Uncertainty principles compared for a quartic-plus-sextic potential in three dimensions

(a) A particle in three dimensions has H = −∇² + V with V = r⁶ + r⁴/2 (ħ²/2m = 1). E₀ is its lowest energy with angular momentum ℓ = 1. Find which inequalities for the kinetic energy T bound E₀, and how well.
(b) As in (a), with V = r⁶ + r⁴.
(c) As in (a), with V = r⁶ + 2r⁴.

Bounds are rounded outwards (lower ones down, upper ones up). Gaps and percentages come from the rounded numbers as printed.

(a) Writing ψ = rYf(r), with Y a spherical harmonic, makes f a radial function in 5 dimensions, with ∇²f = f″ + 4f′/r and weight r⁴.

The radial field r^q has divergence (q + 4)r^(q − 1), so Cauchy–Schwarz gives 4T⟨r^(2q)⟩ ≥ (q + 4)²⟨r^(q − 1)⟩². The power means ⟨r^k⟩^(1/k) grow with k.

Hardy, q = −1. T ≥ (9/4)⟨1/r²⟩, so H ≥ U = r⁶ + r⁴/2 + 9/(4r²), and
  r²(U − 7/2) = r⁸ + r⁶/2 − 7r²/2 + 9/4 = r²(r² − 1)²(r² + 5/2) + 4(r² − 3/4)² ≥ 0
gives E₀ ≥ 7/2 = 3.5.

Coulomb, q = 0. With s = 1/⟨1/r⟩, T ≥ 4/s², while ⟨r⁶⟩ ≥ s⁶ and ⟨r⁴⟩ ≥ s⁴. So ⟨H⟩ ≥ F = s⁶ + s⁴/2 + 4/s², and
  s²(F − 11/2) = s⁸ + s⁶/2 − 11s²/2 + 4 = (s² − 1)²(s⁴ + 5s²/2 + 4) ≥ 0
gives E₀ ≥ 11/2 = 5.5.

Heisenberg, q = 1. With s = √⟨r²⟩, T ≥ 25/(4s²), while ⟨r⁶⟩ ≥ s⁶ and ⟨r⁴⟩ ≥ s⁴. So ⟨H⟩ ≥ F = s⁶ + s⁴/2 + 25/(4s²), and
  s²(F − 15/2) = s⁸ + s⁶/2 − 15s²/2 + 25/4 = s²(s² − 1)²(s² + 5/2) + 4(s² − 5/4)² ≥ 0
gives E₀ ≥ 15/2 = 7.5.

Upper bound. The mean energy of any trial state is at least E₀. The state f = e^(−ar²/2) has ⟨rⁿ⁺²⟩/⟨rⁿ⟩ = (n + 5)/(2a), and kinetic energy 5a/2. So ⟨H⟩ = 5a/2 + 315/(8a³) + 35/(8a²), which has a minimum near a = 2.75, and a = 3 gives E₀ ≤ 15/2 + 35/24 + 35/72 = 85/9 < 9.445.

A more flexible state does better. Take f = (1 + 3r²/2)φ with φ = e^(−15r²/8), so that f′/φ = −45r³/8 − 3r/4. Averaging over the normalized φ², ⟨rⁿ⁺²⟩/⟨rⁿ⟩ = 2(n + 5)/15, so ⟨r²⟩ = 2/3, ⟨r⁴⟩ = 28/45, ⟨r⁶⟩ = 56/75, ⟨r⁸⟩ = 1232/1125 and ⟨r¹⁰⟩ = 32032/16875. Then
  norm = ⟨9r⁴/4 + 3r² + 1⟩ = 7/5 + 2 + 1 = 22/5
  kinetic = ⟨2025r⁶/64 + 135r⁴/16 + 9r²/16⟩ = 189/8 + 21/4 + 3/8 = 117/4
  potential = ⟨9r¹⁰/4 + 33r⁸/8 + 5r⁶/2 + r⁴/2⟩ = 8008/1875 + 1694/375 + 28/15 + 14/45 = 61684/5625
and E₀ ≤ (117/4 + 61684/5625)/(22/5) < 9.141.

So 7.500 ≤ E₀ ≤ 9.141, a gap of 18% of the height above the bottom of the well. Numerically (uncertified) E₀ ≈ 9.0988. On the same scale the lower bounds 3.500, 5.500 and 7.500 miss it by 62%, 40% and 18%, and the upper bounds 9.445 and 9.141 by 3.8% and 0.46%.

(b) Hardy, q = −1. T ≥ (9/4)⟨1/r²⟩, so H ≥ U = r⁶ + r⁴ + 9/(4r²), and
  r²(U − 63/16) = r⁸ + r⁶ − 63r²/16 + 9/4 = (r² − 3/4)²(r⁴ + 5r²/2 + 15/16) + (9/4)(r² − 7/8)² ≥ 0
gives E₀ ≥ 63/16 > 3.93.

Coulomb, q = 0. With s = 1/⟨1/r⟩, T ≥ 4/s², while ⟨r⁶⟩ ≥ s⁶ and ⟨r⁴⟩ ≥ s⁴. So ⟨H⟩ ≥ F = s⁶ + s⁴ + 4/s², and
  s²(F − 47/8) = s⁸ + s⁶ − 47s²/8 + 4 = s²(s² − 1)²(s² + 3) + 5(s² − 71/80)² + 79/1280 ≥ 0
gives E₀ ≥ 47/8 > 5.87.

Heisenberg, q = 1. With s = √⟨r²⟩, T ≥ 25/(4s²), while ⟨r⁶⟩ ≥ s⁶ and ⟨r⁴⟩ ≥ s⁴. So ⟨H⟩ ≥ F = s⁶ + s⁴ + 25/(4s²), and
  s²(F − 49/6) = s⁸ + s⁶ − 49s²/6 + 25/4 = s²(s² − 1)²(s² + 3) + 5(s² − 67/60)² + 11/720 ≥ 0
gives E₀ ≥ 49/6 > 8.16.

Upper bound. The state f = e^(−ar²/2) has ⟨rⁿ⁺²⟩/⟨rⁿ⟩ = (n + 5)/(2a), and kinetic energy 5a/2. So ⟨H⟩ = 5a/2 + 315/(8a³) + 35/(4a²), which has a minimum near a = 2.86, and a = 3 gives E₀ ≤ 15/2 + 35/24 + 35/36 = 715/72 < 9.94.

A more flexible state does better. Take f = (1 + 8r²/5)φ with φ = e^(−2r²), so that f′/φ = −32r³/5 − 4r/5. Averaging over the normalized φ², ⟨rⁿ⁺²⟩/⟨rⁿ⟩ = (n + 5)/8, so ⟨r²⟩ = 5/8, ⟨r⁴⟩ = 35/64, ⟨r⁶⟩ = 315/512, ⟨r⁸⟩ = 3465/4096 and ⟨r¹⁰⟩ = 45045/32768. Then
  norm = ⟨64r⁴/25 + 16r²/5 + 1⟩ = 7/5 + 2 + 1 = 22/5
  kinetic = ⟨1024r⁶/25 + 256r⁴/25 + 16r²/25⟩ = 126/5 + 28/5 + 2/5 = 156/5
  potential = ⟨64r¹⁰/25 + 144r⁸/25 + 21r⁶/5 + r⁴⟩ = 9009/2560 + 6237/1280 + 1323/512 + 35/64 = 14749/1280
and E₀ ≤ (156/5 + 14749/1280)/(22/5) = 54685/5632 < 9.71.

So 8.16 ≤ E₀ ≤ 9.71, a gap of 16% of the height above the bottom of the well. Numerically (uncertified) E₀ ≈ 9.673. On the same scale the lower bounds 3.93, 5.87 and 8.16 miss it by 59%, 39% and 16%, and the upper bounds 9.94 and 9.71 by 2.8% and 0.38%.

(c) Hardy, q = −1. T ≥ (9/4)⟨1/r²⟩, so H ≥ U = r⁶ + 2r⁴ + 9/(4r²), and
  r²(U − 9/2) = r⁸ + 2r⁶ − 9r²/2 + 9/4 = r²(r² − 2/3)²(r² + 10/3) + 4(r² − 3/4)² + r²/54 ≥ 0
gives E₀ ≥ 9/2 = 4.5.

Coulomb, q = 0. With s = 1/⟨1/r⟩, T ≥ 4/s², while ⟨r⁶⟩ ≥ s⁶ and ⟨r⁴⟩ ≥ s⁴. So ⟨H⟩ ≥ F = s⁶ + 2s⁴ + 4/s², and
  s²(F − 27/4) = s⁸ + 2s⁶ − 27s²/4 + 4 = (s² − 5/6)²(s⁴ + 11s²/3 + 716/171) + (841/684)(s² − 82/87)² ≥ 0
gives E₀ ≥ 27/4 = 6.75.

Heisenberg, q = 1. With s = √⟨r²⟩, T ≥ 25/(4s²), while ⟨r⁶⟩ ≥ s⁶ and ⟨r⁴⟩ ≥ s⁴. So ⟨H⟩ ≥ F = s⁶ + 2s⁴ + 25/(4s²), and
  s²(F − 46/5) = s⁸ + 2s⁶ − 46s²/5 + 25/4 = s²(s² − 1)²(s² + 4) + 7(s² − 33/35)² + 19/700 ≥ 0
gives E₀ ≥ 46/5 = 9.2.

Upper bound. The state f = e^(−ar²/2) has ⟨rⁿ⁺²⟩/⟨rⁿ⟩ = (n + 5)/(2a), and kinetic energy 5a/2. So ⟨H⟩ = 5a/2 + 315/(8a³) + 35/(2a²), which has a minimum near a = 3.08, and a = 3 gives E₀ ≤ 15/2 + 35/24 + 35/18 = 785/72 < 10.91.

So 9.20 ≤ E₀ ≤ 10.91, a gap of 16% of the height above the bottom of the well. Numerically (uncertified) E₀ ≈ 10.686. On the same scale the lower bounds 4.50, 6.75 and 9.20 miss it by 58%, 37% and 14%, and the upper by 2.1%.